Ground-state bootstrap of coupled anharmonic modes

On the whole of ℝ³, with ħ = 1, H = ½(p_x² + p_y² + p_z²) + V and
  V = 2x² + 0.25x⁴ + 2y² + 0.25y⁴ + 0.25z⁴ − 0.5xyz² − 0.5xz².
Bound the ground energy E₀ on both sides.

Bounds, including derived ones, are rounded outwards (lower ones down, upper ones up). Widths and growth factors come from the printed numbers, and keep two significant digits.

The ground state is invariant under z → −z. The partial derivatives of V are
  V_x = x³ − 0.5yz² − 0.5z² + 4x
  V_y = −0.5xz² + y³ + 4y
  V_z = −xyz + z³ − xz
Stationarity, ⟨[H, O]⟩ = 0, gives
  O = xp_x: ⟨p_x²⟩ = ⟨x⁴⟩ − 0.5⟨xyz²⟩ − 0.5⟨xz²⟩ + 4⟨x²⟩
  O = yp_y: ⟨p_y²⟩ = −0.5⟨xyz²⟩ + ⟨y⁴⟩ + 4⟨y²⟩
  O = zp_z: ⟨p_z²⟩ = −⟨xyz²⟩ + ⟨z⁴⟩ − ⟨xz²⟩
  O = p_x: ⟨x³⟩ − 0.5⟨yz²⟩ − 0.5⟨z²⟩ + 4⟨x⟩ = 0
  O = p_y: −0.5⟨xz²⟩ + ⟨y³⟩ + 4⟨y⟩ = 0
So E₀ = ⟨ε⟩, with ε = 0.75x⁴ − 1.5xyz² + 0.75y⁴ + 0.75z⁴ − 1.25xz² + 4x² + 4y².

Every state has ⟨O†O⟩ ≥ 0, and the ground state also has ⟨O†[H, O]⟩ ≥ 0, as O cannot lower its energy. For O = ∂_x + W, with a polynomial W, these are ⟨P⟩ ≥ 0 and ⟨N⟩ ≥ 0, where
  P = xV_x + W² − W_x, N = ½V_xx − 2WV_x + 0.5|∇W|², and likewise in the other variables.

From below:
  O = ∂_x + 0.02 + 2x − 0.1y + 0.02x² + 0.24xy − 0.02y² − 0.25z²: P₁ = 1.0004x⁴ + 0.0096x³y + 0.0568x²y² − 0.01x²z² − 0.0096xy³ − 0.62xyz² + 0.0004y⁴ + 0.01y²z² + 0.0625z⁴ + 0.08x³ + 0.956x²y − 0.128xy² − 1.5xz² + 0.004y³ + 0.05yz² + 8.0008x² − 0.3904xy + 0.0092y² − 0.01z² + 0.04x − 0.244y − 1.9996
  O = ∂_y + 0.07 − 0.05x + 2y − 0.24x² + 0.03xy − 0.03z²: P₂ = 0.0576x⁴ − 0.0144x³y + 0.0009x²y² + 0.0144x²z² − 0.5018xyz² + y⁴ + 0.0009z⁴ + 0.024x³ − 0.963x²y + 0.12xy² + 0.003xz² − 0.12yz² − 0.0311x² − 0.1958xy + 8y² − 0.0042z² − 0.037x + 0.28y − 1.9951
  O = ∂_z + 0.76z: P₃ = −xyz² + z⁴ − xz² + 0.5776z² − 0.76
  ε − 0.5P₁ − 0.5P₂ − 0.5P₃ = 0.221x⁴ + 0.0024x³y − 0.02885x²y² − 0.0022x²z² + 0.0048xy³ − 0.4391xyz² + 0.2498y⁴ − 0.005y²z² + 0.2183z⁴ − 0.052x³ + 0.0035x²y + 0.004xy² − 0.0015xz² − 0.002y³ + 0.035yz² + 0.01515x² + 0.2931xy − 0.0046y² − 0.2817z² − 0.0015x − 0.018y + 2.37735
This equals 2.28 + vᵀGv, where the positive pivots of G's Gaussian elimination show that it is a sum of squares:
  v = (z², y², xy, x², y, x, 1), G = [0.2183, −0.0025, −0.21955, −0.0011, 0.0175, −0.00075, −0.14085; −0.0025, 0.2498, 0.0024, −0.16, −0.001, 0.022, −0.01; −0.21955, 0.0024, 0.29115, 0.0012, −0.02, 0.008, 0.14; −0.0011, −0.16, 0.0012, 0.221, −0.00625, −0.026, 0; 0.0175, −0.001, −0.02, −0.00625, 0.0154, 0.00655, −0.009; −0.00075, 0.022, 0.008, −0.026, 0.00655, 0.01515, −0.00075; −0.14085, −0.01, 0.14, 0, −0.009, −0.00075, 0.09735], pivots ≈ 0.22, 0.25, 0.070, 0.12, 0.014, 0.0084, 0.0048
Hence E₀ ≥ 2.28.

From above:
  O = ∂_x + 2.2x + 0.1y: N₄ = −4.4x⁴ − 0.2x³y + 2.2xyz² + 0.1y²z² + 2.2xz² + 0.1yz² − 16.1x² − 0.8xy + 4.425
  O = ∂_y + 0.1x + 2.2y: N₅ = 0.1x²z² − 0.2xy³ + 2.2xyz² − 4.4y⁴ − 0.8xy − 16.1y² + 4.425
  O = ∂_z + 1.8z: N₆ = 3.6xyz² − 3.6z⁴ + 3.6xz² − 0.5xy + 1.5z² − 0.5x + 1.62
  −ε − 0.25N₄ − 0.25N₅ − 0.28N₆ + 0.04V_x + 0.03V_y = 0.35x⁴ + 0.05x³y − 0.025x²z² + 0.05xy³ − 0.608xyz² + 0.35y⁴ − 0.025y²z² + 0.258z⁴ + 0.04x³ − 0.323xz² + 0.03y³ − 0.045yz² + 0.025x² + 0.54xy + 0.025y² − 0.44z² + 0.3x + 0.12y − 2.6661
This equals −2.93 + Σ vᵀGv:
  v = (z², y², xy, x², y, x, 1), G = [0.258, −0.033, −0.269, −0.029, −0.0225, −0.1615, −0.22; −0.033, 0.35, 0.025, −0.18, 0.015, −0.015, −0.026; −0.269, 0.025, 0.36, 0.025, 0.015, 0.12, 0.24; −0.029, −0.18, 0.025, 0.35, −0.12, 0.02, −0.058; −0.0225, 0.015, 0.015, −0.12, 0.077, 0.03, 0.06; −0.1615, −0.015, 0.12, 0.02, 0.03, 0.141, 0.15; −0.22, −0.026, 0.24, −0.058, 0.06, 0.15, 0.2639], pivots ≈ 0.26, 0.35, 0.079, 0.25, 0.018, 0.0032, 0.012
  v = (yz, xz), G = [0.041, −0.035; −0.035, 0.033], pivots ≈ 0.041, 0.0031
Hence E₀ ≤ 2.93.

Give weight 1 to x, y and z and weight 2 to each momentum. Both conditions, for all O up to a total weight, and stationarity, for products of two such O, form a semidefinite program in the moments. Its least and greatest ⟨H⟩ bound E₀, and its duals are checked exactly. The width between the bounds is relative to the zero-point energy, E₀ − min V ≈ 2.49.

constraints | free moments | lower | upper | width | seconds
⟨V⟩ with position moments only | 21 | −0.0001 | none | — | 0.02
weight 2, without ⟨O†[H, O]⟩ ≥ 0 | 18 | 2.30 | none | — | 0.02
weight 2 (13 operators) | 28 | 2.30 | 2.82 | 0.21 | 0.04
weight 3 (32 operators) | 78 | 2.4930 | 2.513 | 0.0080 | 0.3
weight 4 (71 operators) | 149 | 2.4943965 | 2.49455 | 6.2×10⁻⁵ | 3
weight 5 (140 operators) | 297 | 2.49440385 | 2.49440420 | 1.4×10⁻⁷ | 60

Trial states give E₀ ≤ 2.5006 (Hartree product) and E₀ ≤ 2.49440388 (24 oscillator states a variable). The bootstrap's upper bound passes the first at weight 4.

With constraints left out at weight 3, each bound's distance from the opposite end of the best interval, [2.49440385, 2.49440388], grows by the factor in brackets:

restriction | lower | upper
no O above weight 2 mixes variables | 2.467 (×20) | 2.541 (×2.5)
no O above weight 2 mixes three variables | 2.4921 (×1.6) | 2.514 (×1.1)
⟨O†O⟩ only to weight 2 | 2.30 (×140) | 2.80 (×16)
no O of weight 3 acts on z | 2.37 (×89) | 2.72 (×12)

The same constraints bound other means. The further columns are uncertified.

mean of | certified at weight 3 | a loose optimum at weight 2, without ⟨O†[H, O]⟩ ≥ 0 | Hartree product state
x | [0.0488, 0.0522] | 0.070 | 0.050
y | [0.00429, 0.00512] | 0.0048 | 0.0025
x² | [0.2348, 0.2362] | 0.25 | 0.23
y² | [0.2311, 0.2322] | 0.25 | 0.23
z² | [0.454, 0.482] | 0.66 | 0.46
xy | [0.0059, 0.0070] | 0.010 | 0.00012
y²z² | [0.105, 0.117] | 0.16 | 0.11
x²z² | [0.110, 0.123] | 0.17 | 0.11
x⁴ | [0.1620, 0.1675] | 0.068 | 0.16

The covariance of x and y is in [0.0056, 0.0068], so they are correlated. O = z + 0.08xz + 0.01yz + 0.03xyz has zero mean, ⟨O[H, O]⟩ ≤ 0.507 and ⟨O²⟩ ≥ 0.4623, so E₁ − E₀ ≤ 1.097 (diagonalization gives 1.048). The variance of y is at least 0.231, so the dipole sum rule makes its polarizability at least 4 × 0.231² ≥ 0.213.